Closed-form bounds for a C₂₁H₁₅ radical with four hexagons in the Hubbard model

The molecule is C₂₁H₁₅, with the SMILES [CH2]c1cc2c3ccccc3ccc2c2ccc(C=C)cc12. Its 21 carbons, numbered in that order, have one π orbital each, and the 24 bonds are 1–2–…–19, 20–21, 2–21, 4–13, 5–10, 14–21 and 17–20. The Hamiltonian is H = −t Σ hᵢⱼ + U Σ nᵢ↑nᵢ↓, where hᵢⱼ = Σσ (c†ᵢσ cⱼσ + h.c.) hops along a bond. Here t = 1 and U = 2.4, so energies are in units of t.

We bracket E₀, the lowest energy of this finite lattice model with 21 π electrons, from the bond graph and its spectrum. Working figures are rounded, while bounds come from interval arithmetic.

Bounds are rounded outwards (lower ones down, upper ones up), and working figures to the nearest. Gaps and percentages come from the printed bounds, and a percentage after “at least” is rounded down.

The graph is bipartite, with the 11 atoms 1, 3, 5, 7, 9, 11, 13, 15, 17, 19 and 21 on one sublattice and 10 on the other, so by Lieb's theorem the ground state has spin 1/2. Its adjacency matrix A has one zero eigenvalue, and the others are ±x, where y = x² solves y¹⁰ − 24y⁹ + 241y⁸ − … + 160 = 0. So x = 2.5279, 2.2220, 1.8593, 1.6584, 1.4142, 1.3450, 1, 0.8873, 0.6878 and 0.6292. Dropping the repulsion gives E₀ ≥ −2Σx ≥ −28.463.

At half filling the repulsion equals 1.2Σ(nᵢ − 1)². Shared equally among each atom's bonds, it leaves 24 dimers, whose lowest states are singlets at w/2 − √(w²/4 + 4), with w the mean of 2.4/degree over the two ends.

degrees | bonds | w | energy ≥
1 and 2 | 1 | 9/5 | −1.2932
1 and 3 | 1 | 8/5 | −1.3541
2 and 2 | 5 | 6/5 | −1.4881
2 and 3 | 11 | 1 | −1.5616
3 and 3 | 6 | 4/5 | −1.6397

These add up to −37.1036, worse than dropping the repulsion. Give each atom all of its repulsion and half of each hop. Its d neighbours act as one orbital with hopping √d/2, so that star's lowest energy is 0.6 − √(0.36 + d). With two of degree 1, 11 of degree 2 and eight of degree 3, E₀ ≥ −2×0.5662 − 11×0.9363 − 8×1.2331 = −21.2965.

Langer and Mattis's bound splits H − 12.6 by spin, into two copies of Tσ + 0.6Σsᵢ(nᵢσ − ½), where Tσ is one spin's hopping and sᵢ = 2nᵢ,−σ − 1 = ±1 is conserved. With s the diagonal matrix of those signs, each is at least −½tr√(A² + 0.36 − 0.6(As + sA)). Changing sign on one sublattice reverses only the last term, so by concavity it can be dropped:
E₀ ≥ 12.6 − tr√(A² + 0.36) ≈ 12.6 − 2(2.5981 + 2.3016 + 1.9537 + 1.7636 + 1.5362 + 1.4728 + 1.1662 + 1.0711 + 0.9127 + 0.8694) − 0.6 = −19.2908, and the certified bound is E₀ ≥ −19.291.

For upper bounds, let the two spins fill the negative levels of −A with opposite staggered potentials ±Δ. At Δ = 0.5, with ω = √(x² + Δ²), each eigenvalue ±x contributes −x²/ω to the hopping energy and Δ/ω to the total staggered moment.

x | eigenvalues | ω | x²/ω | Δ/ω
2.5279 | 2 | 2.577 | 2.480 | 0.194
2.2220 | 2 | 2.278 | 2.167 | 0.219
1.8593 | 2 | 1.925 | 1.796 | 0.260
1.6584 | 2 | 1.732 | 1.588 | 0.289
1.4142 | 2 | 1.500 | 1.333 | 0.333
1.3450 | 2 | 1.435 | 1.261 | 0.348
1.0000 | 2 | 1.118 | 0.894 | 0.447
0.8873 | 2 | 1.018 | 0.773 | 0.491
0.6878 | 2 | 0.850 | 0.557 | 0.588
0.6292 | 2 | 0.804 | 0.492 | 0.622
0.0000 | 1 | 0.500 | 0.000 | 1.000

The hopping energy is −26.682, and the moment per atom is m = 0.4087. Each atom's double occupancy is (1 − mᵢ²)/4, and uneven moments only lower the total, so this spin-density wave's repulsion is at most 12.6(1 − m²) ≈ 10.495, and E₀ ≤ −16.187. A self-consistent unrestricted determinant reaches −16.297, with |n↑ − n↓| = 0.74 (1), 0.60 (19), 0.49 (3), 0.46 (18), 0.41 (20), 0.39 (11), 0.37 (16), 0.36 (12, 15), 0.34 (2, 9), 0.33 (6), 0.31 (7), 0.30 (8, 13, 17), 0.29 (4, 14, 21), 0.25 (5) and 0.23 (10) on the atoms in brackets.

A product of singlets puts the six-electron ground state on the hexagons {2, 3, 4, 13, 14, 21} and {5, 6, 7, 8, 9, 10} (at most −4.9928 each) and the two-electron one on 11–12, 15–16, 17–20 and 18–19 (1.2 − √5.44 = −1.1324 each), and leaves one electron on atom 1. The other eight bonds average to zero, so E₀ ≤ −14.515.

With the unrestricted determinant, −19.291 ≤ E₀ ≤ −16.297, a gap of 18% of that state's binding energy from separate atoms. A matrix-product state of bond dimension 200 reaches −18.058, so at least 58% of that gap is on the upper side. Redoing the closed-form constructions at other U gives:

U | E₀ ≥ | ≤ spin-density wave | ≤ product of singlets | gap to the best of these
0.5 | −26.096 | −25.843 | −21.612 | 0.98%
1 | −23.991 | −23.231 | −19.448 | 3.3%
2 | −20.475 | −18.082 | −15.763 | 13%
4 | −15.515 | −10.975 | −10.651 | 41%
8 | −10.075 | −5.854 | −5.984 | 68%
16 | −5.680 | −2.981 | −3.105 | 83%